A parabolic quantum dot with Rashba coupling in a magnetic field

An electron in the continuum plane has H = ½π² + ½r² + 2(σ_xπ_y − σ_yπ_x) − 0.25σ_z, with π = p + 0.75(−y, x) for a field B = 1.5, Pauli matrices σ and ħ = m = e = 1. Enclose E, the lowest level with J = L_z + σ_z/2 = 3/2.

Bounds, including intermediate ones, are rounded outwards (lower ones down, upper ones up). Relative gaps and percentages come from the printed numbers.

The Fock–Darwin frequencies are Ω = √(1 + 0.5625) = 1.25 and Ω ± B/2 = 2 and 0.5. With n₊ and n₋ circular quanta, L_z = n₊ − n₋ and the energy is 1.25 + 2n₊ + ½n₋ − 0.25σ_z. The coupling raises n₊ while turning ↑ to ↓, with the squared element (2·2)²(n₊ + 1)/1.25 = 12.8(n₊ + 1), and raises n₋ while turning ↓ to ↑, with 0.8(n₋ + 1). The sector is a chain with energies aᵢ and bonds bᵢ from i to i + 1:
i | n₊, n₋, spin | aᵢ | bᵢ²
0 | 1, 0, ↑ | 3 | 25.6
1 | 2, 0, ↓ | 5.5 | 0.8
2 | 2, 1, ↑ | 5.5 | 38.4
3 | 3, 1, ↓ | 8 | 1.6
4 | 3, 2, ↑ | 8 | 51.2
5 | 4, 2, ↓ | 10.5 | 2.4
6 | 4, 3, ↑ | 10.5 | 64
7 | 5, 3, ↓ | 13 | 3.2
8 | 5, 4, ↑ | 13 | 76.8
9 | 6, 4, ↓ | 15.5 | 4

Read as a gauge field, the coupling costs 4, and the diamagnetic inequality gives H ≥ 1 − 4 − 0.25 = −3.25. Completing a square on each mode instead leaves 1.25 − 0.25 − 6.4 for ↑ and 1.25 + 0.25 − 1.6 for ↓, so H ≥ −5.4.

Cutting the chain gives upper bounds. For lower bounds, Cauchy–Schwarz trades each bond b of the tail for shifts −w and −b²/w of its two sites. If the tail then stays above ε, there are at most as many levels below ε as negative pivots dᵢ = aᵢ − ε − bᵢ²/dᵢ₊₁.

Keep 4 sites, with w alternating between 0.41 and 5.2 from b₃ on. Site 4 becomes 8 − 5.2 − 1.6/0.41 ≥ −1.103, and site 5 becomes 10.5 − 0.41 − 51.2/5.2 ≥ 0.243. Every two sites these rise by 0.55 and 0.038. At ε = −1.104:
  d₃ = 9.104 − 0.41 ≈ 8.694
  d₂ = 6.604 − 38.4/8.694 ≈ 2.18716
  d₁ = 6.604 − 0.8/2.18716 ≈ 6.23823
  d₀ = 4.104 − 25.6/6.23823 ≈ 0.00027
With no negative pivots, E ≥ −1.104. The plain cut at ε = −1.092 has
  d₃ = 9.092
  d₂ = 6.592 − 38.4/9.092 ≈ 2.3685
  d₁ = 6.592 − 0.8/2.3685 ≈ 6.2542
  d₀ = 4.092 − 25.6/6.2542 ≈ −0.0012
With one negative pivot, E ≤ −1.092.

Keep 8 sites, with w alternating between 0.36 and 5.2 from b₇ on. Site 8 becomes 13 − 5.2 − 3.2/0.36 ≥ −1.0888889, and site 9 becomes 15.5 − 0.36 − 76.8/5.2 ≥ 0.3707692. Every two sites these rise by 0.28 and 0.038. At ε = −1.1020856:
  d₇ = 14.1020856 − 0.36 ≈ 13.7420856
  d₆ = 11.6020856 − 64/13.7420856 ≈ 6.9448595
  d₅ = 11.6020856 − 2.4/6.9448595 ≈ 11.25650625
  d₄ = 9.1020856 − 51.2/11.25650625 ≈ 4.55360503
  d₃ = 9.1020856 − 1.6/4.55360503 ≈ 8.750715644
  d₂ = 6.6020856 − 38.4/8.750715644 ≈ 2.213873074
  d₁ = 6.6020856 − 0.8/2.213873074 ≈ 6.240727937
  d₀ = 4.1020856 − 25.6/6.240727937 ≈ 0.000000033
With no negative pivots, E ≥ −1.1020856. The plain cut at ε = −1.1020802 has
  d₇ = 14.1020802
  d₆ = 11.6020802 − 64/14.1020802 ≈ 7.06374266
  d₅ = 11.6020802 − 2.4/7.06374266 ≈ 11.26231697
  d₄ = 9.1020802 − 51.2/11.26231697 ≈ 4.55594639
  d₃ = 9.1020802 − 1.6/4.55594639 ≈ 8.750890817
  d₂ = 6.6020802 − 38.4/8.750890817 ≈ 2.213955516
  d₁ = 6.6020802 − 0.8/2.213955516 ≈ 6.240735993
  d₀ = 4.1020802 − 25.6/6.240735993 ≈ −0.000000072
With one negative pivot, E ≤ −1.1020802.

In exact arithmetic, with gaps relative to the oscillator energy 1.25:
sites | first w | lower | upper | relative gap | seconds
1 | 5.2 | −2.3 | 3.1 | 4.3 | 0.04
2 | 0.54 | −1.19 | −0.96 | 0.18 | 0.04
3 | 5.2 | −1.18 | −1.00 | 0.14 | 0.04
4 | 0.41 | −1.104 | −1.092 | 0.0096 | 0.04
5 | 5.2 | −1.1039 | −1.0971 | 0.0054 | 0.04
6 | 0.38 | −1.10212 | −1.10178 | 2.7e-4 | 0.04
8 | 0.36 | −1.1020856 | −1.1020802 | 4.3e-6 | 0.05
10 | 0.36 | −1.102085295 | −1.102085237 | 4.6e-8 | 0.04

The eigenstate's weights on sites 0 to 7 are about 0.5481, 0.3603, 0.0588, 0.0295, 0.0023, 9.2e-4, 4.6e-5 and 1.5e-5 (uncertified). They give ⟨σ_z⟩ ≈ 0.219. Second-order perturbation theory from site 0 gives 3 − 25.6/2.5 ≈ −7.240, which is below the best lower bound by 491% of 1.25.

The lowest level at six values of J:
J | without the coupling | lower | upper
3/2 | 3 | −1.10209 | −1.10208
1/2 | 1 | −1.70513 | −1.70512
−1/2 | 1.5 | −1.48932 | −1.48931
−3/2 | 2 | −1.22586 | −1.22585
−5/2 | 2.5 | −0.93334 | −0.93333
−7/2 | 3 | −0.62062 | −0.62061
Of these, J = 1/2 is the lowest.